Frustrating spins 1 on a 7-site fragment of the face-centred cubic lattice

All 7 sites have spin s = 1. H = Σ J Sᵢ·Sⱼ over 9 bonds:
J = 1 on 1–5, 2–6, 2–7, 3–5, 3–6, 4–5, 4–7
J = x on 2–3, 2–4
As x rises from 0, bound the first point x* at which the ground state's total spin changes.

Bounds are rounded outwards (lower ones down, upper ones up), and the intercepts and slopes of the states' lines are rounded up. Percentages come from the printed bounds.

Write H = A + xB. For x ≤ 0, Lieb–Mattis applies to the sublattices {1,2,3,4} and {5,6,7}, of spins 4×1 = 4 and 3×1 = 3, so S = 1. Let E be the lowest energy with S = 1, and F that of the other 7 sectors. Certified diagonalization (<0.1 s) gives, at x = 0:
S | multiplets | energy ≥ | slope ⟨B⟩ ≤
0 | 36 | −8.582 | 1.683
1 | 91 | −9.555 | 1.772
2 | 105 | −8.476 | 1.724
3 | 84 | −6.755 | 1.657
4 | 49 | −4.294 | 1.781
The 3 sectors left out have energy ≥ −1.148.

Split B into solvable pieces, with S(…) summing spins:
  S₂·S(3,4) ≥ −1×(2 + 1) = −3
So B ≥ −3. By Weyl, F ≥ −8.582 − 3x while E's state at x = 0 gives E ≤ −9.554 + 1.772x, so x* ≥ 0.972/4.772 ≥ 0.203.

E and F are concave, so they lie above their chords and below their states' lines ⟨A⟩ + x⟨B⟩. The spin holds while one of E's lines is under F's chords, and has changed once one of F's lines is under E's chords. A coarse scan first finds the spin changed at x = 1, so start there.
x = 1: E ≥ −8.556 with line −7.365 − 1.189x, and F ≥ −8.605 (S = 0) with line −7.405 − 1.198x.
  −9.554 + 1.772x minus F's chord is −0.972 at 0 and 0.823 at 1, so x* ≥ 1×0.972/1.795 ≥ 0.54.
  −7.405 − 1.198x minus E's chord is 2.15 at 0 and −0.047 at 1, so x* ≤ 1×2.15/2.197 ≤ 0.98.
x = 0.8: E ≥ −8.419 with line −8.461 + 0.054x, and F ≥ −8.373 (S = 0) with line −7.478 − 1.117x.
  [0, 0.8] is safe: at worst, where two of E's lines meet at 1.093/1.718, −8.426 < −8.416.
  −8.461 + 0.054x minus F's chord is −0.0448 at 0.8 and 0.198 at 1, so x* ≥ 0.8 + 0.2×0.0448/0.2428 ≥ 0.836.
  −7.405 − 1.198x minus E's chord is 0.0556 at 0.8 and −0.047 at 1, so x* ≤ 0.8 + 0.2×0.0556/0.1026 ≤ 0.909.
x = 0.87: E ≥ −8.437 with line −7.959 − 0.548x, and F ≥ −8.452 (S = 0) with line −7.45 − 1.149x.
  −7.959 − 0.548x minus F's chord is −0.0244 at 0.8 and 0.01624 at 0.87, so x* ≥ 0.8 + 0.07×0.0244/0.04064 ≥ 0.842.
  −7.478 − 1.117x minus E's chord is 0.0474 at 0.8 and −0.01279 at 0.87, so x* ≤ 0.8 + 0.07×0.0474/0.06019 ≤ 0.856.
x = 0.85: E ≥ −8.427 with line −8.0931 − 0.3926x, and F ≥ −8.4286 (S = 0) with line −7.4584 − 1.1412x.
  −8.0931 − 0.3926x minus F's chord is −0.03418 at 0.8 and 0.00179 at 0.85, so x* ≥ 0.8 + 0.05×0.03418/0.03597 ≥ 0.8475.
  −7.4584 − 1.1412x minus E's chord is 0.04764 at 0.8 and −0.00142 at 0.85, so x* ≤ 0.8 + 0.05×0.04764/0.04906 ≤ 0.8486.

So 0.8475 ≤ x* ≤ 0.8486. The width is 0.13% of the lower end, and Weyl's bound reached 24% of that end. To first order in x, S = 0 would cross at (−8.582 + 9.555)/(1.772 − 1.683) ≈ 10.9. Classical spins start to cant near 0.500. Further diagonalization finds a ground state with S = 0 at x = 0.851 and 1; S = 1 at x = 1.5, 2, 3, 5 and 10.